Two atoms in a one-dimensional trap with a point barrier

Atoms A and B of masses 2 and 3 move on a continuous line, each in a harmonic trap with ħ = ω = 1, at whose centre sits a fixed point barrier C. Pairs repel by gδ(x − x′), with g(AB) = 10, g(AC) = 3 and g(BC) = 1. E is the third level of even parity.

Bounds are rounded outwards (lower ones down, upper ones up). Gaps come from the printed numbers.

In mass-scaled coordinates this is a plane oscillator, where a pair of reduced mass μ makes a δ line of strength γ = g√μ: 10√(6/5) = 10.954 for AB, 3√2 = 4.2426 for AC and 1√3 = 1.7321 for BC. Each ordering fills a wedge of angle φ, with cos²φ = (6/5) × 2/2² = 3/5 (39.232°) for BAC, cos²φ = (6/5) × 3/3² = 2/5 (50.768°) for ABC and φ = 90° for ACB. Free levels are 1, 3, 3, 3, 5, 5, 5, 5, …, and hard cores on all three pairs give 3 + 180°/90.000° in ACB, so 3 ≤ E ≤ 5.

In the free states with (2, 0), (1, 1) and (0, 2) quanta along and across AB, √π V = 10.954 × [[1, 0, 0], [0, 0, 0], [0, 0, 1/2]] + 4.2426 × [[11/25, 0.2771, 9/25], [0.2771, 18/25, 0.0693], [9/25, 0.0693, 17/50]] + 1.7321 × [[17/50, −0.0693, 9/25], [−0.0693, 18/25, −0.2771], [9/25, −0.2771, 11/25]] ≈ [[13.410, 1.056, 2.151], [1.056, 4.302, −0.186], [2.151, −0.186, 7.682]], with eigenvalues 4.121, 7.055 and 14.218, so first order estimates 3 + 7.055/√π = 6.980, beyond even the hard-core value.

Weinstein weakens each line by letting it act on only n Hermite modes. With G their free resolvent, each negative eigenvalue of 1/γ + G(ε) is a level lifted above ε. Take ε = 3.35 and the mode exp(−x²/2), which leaves 2.85 for the motion across. On one line G = Γ(−1.175)/2Γ(−0.675) = −0.6786. Between lines √π G = Σⱼ C(2j, j) 4⁻ʲ cos²ʲφ/(2j + 1 − ε):
AB and AC: −1/2.35 − (3/10)/0.35 + (27/200)/1.65 + (27/400)/3.65 + (567/16000)/5.65 + …, so the whole series gives G = −0.6610
AB and BC: −1/2.35 − (1/5)/0.35 + (3/50)/1.65 + (1/50)/3.65 + (7/1000)/5.65 + …, so G = −0.5379
AC and BC: −1/2.35, so G = −0.2401.
On AB, AC and BC, 1/γ + G = [[0.0913 − 0.6786, −0.6610, −0.5379], [−0.6610, 0.2357 − 0.6786, −0.2401], [−0.5379, −0.2401, 0.5774 − 0.6786]], with eigenvalues −1.42, −0.021 and 0.311. Of four free levels under 3.35, two can stay, so E ≥ 3.35. At 3.4, [[−0.476, −0.594, −0.492], [−0.594, −0.332, −0.235], [−0.492, −0.235, 0.010]] lifts one of four, too few.

Rayleigh–Ritz with polynomials in each wedge's polar coordinates gives upper bounds. Gaps are relative to the shift from 3, about 1.54.
n | trial functions | lower | upper | gap | time
1 | hard cores | 3.35 | 5.00 | 107% | 80 ms
2 | 19 | 4.24 | 4.89 | 42% | 90 ms
4 | 61 | 4.523 | 4.539 | 1.0% | 0.11 s
8 | 127 | 4.5356 | 4.5385 | 0.19% | 0.19 s
16 | 271 | 4.53770 | 4.53849 | 0.051% | 0.53 s
32 | 433 | 4.53824 | 4.53849 | 0.016% | 1.4 s
So 4.53824 ≤ E ≤ 4.53849. Eight modes give 4.158 without AB (whose trial ⟨V⟩ is 0.043), 3.988 without AC (whose trial ⟨V⟩ is 0.165) and 4.131 without BC (whose trial ⟨V⟩ is 0.169).

The same methods enclose the other low levels of this symmetry.
level | free | bounds (lower at n = 8) | all cores hard
lowest | 1 | [2.6157, 2.6169] | 1 + 180°/90.000° ≈ 3.000 in ACB
second | 3 | [3.878231, 3.878285] | 1 + 180°/50.768° ≈ 4.546 in ABC
fourth | 3 | [4.61810, 4.61864] | 1 + 360°/90.000° ≈ 5.000 in ACB
fifth | 5 | [5.212014, 5.212027] | 1 + 180°/39.232° ≈ 5.588 in BAC
sixth | 5 | [5.81958, 5.81973] | 3 + 180°/50.768° ≈ 6.546 in ABC

Scaling all couplings:
g(AB), g(AC), g(BC) | lower at n = 16 | upper
1, 0.3, 0.1 | 3.374296 | 3.374321
5, 1.5, 0.5 | 4.20636 | 4.20675
20, 6, 2 | 4.74294 | 4.74376
100, 30, 10 | 4.94121 | 4.94163